The magnetization curve of the spin-½ Heisenberg trimerized chain

Each cell n ∈ ℤ has spins aₙ, bₙ and cₙ of length ½ (ħ = 1), and

H = H₀ − h Sᶻ_total, with H₀ = Σₙ [aₙ·bₙ + bₙ·cₙ − cₙ·aₙ₊₁].

Bound M, the ground state's Sᶻ per cell, for h ≥ 0.

Bounds on energies, M and h are rounded outwards (lower ones down, upper ones up). Widths come from the printed bounds.

Let e(h) be the ground-state energy per cell. At h = 1.2, the translates of

K = 0.6 a₂·b₂ + 0.4 a₃·b₃ + 0.4 b₁·c₁ + 0.6 b₂·c₂ − 0.5 c₁·a₂ − 0.5 c₂·a₃ − 0.68 aᶻ₂ − 0.52 aᶻ₃ − 0.26 bᶻ₁ − 0.68 bᶻ₂ − 0.26 bᶻ₃ − 0.52 cᶻ₁ − 0.68 cᶻ₂

add up to H. The lowest sectors of K begin at −1.76054 for total Sᶻ = ½ (35 states), −1.751 for 3/2 (21), −1.727 for 5/2 (7) and −1.55 for 7/2 (1). So e(1.2) ≥ −1.7606.

Below, L ≤ e comes in the same way from clusters of up to ten spins, with the best added operator that cancels between translates. These are separate certificates, which are not printed, and L(1.2) = −1.75502 improves on the bound from K. A matrix-product state with ⟨H₀⟩ ≤ ε and magnetization m (both rounded safely) gives e ≤ U = ε − hm, rounded up. Reversing all spins shows that M ≥ 0 for h > 0. A ground state at h is a trial state at h′, so (h′ − h)M ≤ U(h) − L(h′), and the best h′ on each side gives the last column. A cluster certificate proves M = 1.5 for h > 1.501.

h | ε | m | U | L | proved M
0 | −1.15488 | 0.5 | −1.15488 | −1.155 | within ±0.51
0.2 | −1.15488 | 0.5 | −1.25488 | −1.25499 | 0.49940 to 0.50014
0.4 | −1.15488 | 0.5 | −1.35488 | −1.35499 | 0.49970 to 0.50018
0.6 | −1.15488 | 0.5 | −1.45488 | −1.455 | 0.49980 to 0.50024
0.8 | −1.15488 | 0.5 | −1.55488 | −1.555 | 0.49985 to 0.50035
1 | −1.15488 | 0.5 | −1.65488 | −1.65501 | 0.49988 to 0.50070
1.2 | −1.15488 | 0.5 | −1.75488 | −1.75502 | 0.49 to 0.67
1.4 | −0.5299 | 0.9674 | −1.8842 | −1.8885 | 0.64 to 1.33
1.6 | 0.25 | 1.5 | −2.15 | −2.15 | 1.5

The trial energy −1.15488 − 0.5h exceeds L(0) by at most 0.00012 and L(1.2) by at most 0.00014, so 0.5 − 0.00012/h ≤ M ≤ 0.5 + 0.00014/(1.2 − h) in between. For 0.3 ≤ h ≤ 0.9, this keeps M within 0.49960 to 0.50047, where 1/2 is 1/3 of saturation. The trial state at h = 0 has, averaged over n, ⟨aᶻₙ⟩ = 0.364, ⟨bᶻₙ⟩ = −0.227, ⟨cᶻₙ⟩ = 0.364, ⟨aₙ·bₙ⟩ = −0.485, ⟨bₙ·cₙ⟩ = −0.485 and ⟨cₙ·aₙ₊₁⟩ = 0.186.

At h = 0.6, the rows 0 and 1.2 give (−1.155 + 1.45488)/0.6 ≤ M ≤ (−1.45488 + 1.75502)/0.6. That interval depends on the cluster (a run of sites in the order a₁, b₁, c₁, a₂, …) as follows.

best of up to three clusters of each length, by the sum of both L | L(0) | L(1.2) | M(0.6) | width, as a part of saturation | time
a₁…a₂ | −1.202 | −1.812 | 0.42 to 0.60 | 12% | 0.08 s
a₁…b₂ | −1.199 | −1.7611 | 0.426 to 0.511 | 5.7% | 0.1 s
b₁…a₃ | −1.1622 | −1.7604 | 0.487 to 0.510 | 1.5% | 0.2 s
a₁…a₃ | −1.1572 | −1.7564 | 0.4961 to 0.5026 | 0.43% | 0.3 s
a₁…b₃ | −1.156 | −1.7554 | 0.4981 to 0.5009 | 0.19% | 0.6 s
a₁…c₃ | −1.15539 | −1.75539 | 0.4991 to 0.5009 | 0.12% | 2 s
first table (up to 10 spins) | −1.155 | −1.75502 | 0.49980 to 0.50024 | 0.029% | 14 s

The rounded table can't prove an exactly flat plateau, but it limits how wide one can be. A state of magnetization M has ⟨H₀⟩ ≥ L + hM for every row of the first table. To be a ground state it must lie at or below every trial energy, which is possible only between the fields listed here for chosen values of M.

M | ⟨H₀⟩ ≥ | lowest h | highest h
0 | −1.155 | 0 | (−1.15488 + 1.155)/0.5 ≤ 0.01
1/2 | −1.15499 | 0 | (−0.5299 + 1.15499)/(0.9674 − 0.5) ≤ 1.34
1 | −0.4885 | (−0.4885 + 1.15488)/(1 − 0.5) ≥ 1.33 | (0.25 + 0.4885)/(1.5 − 1) ≤ 1.48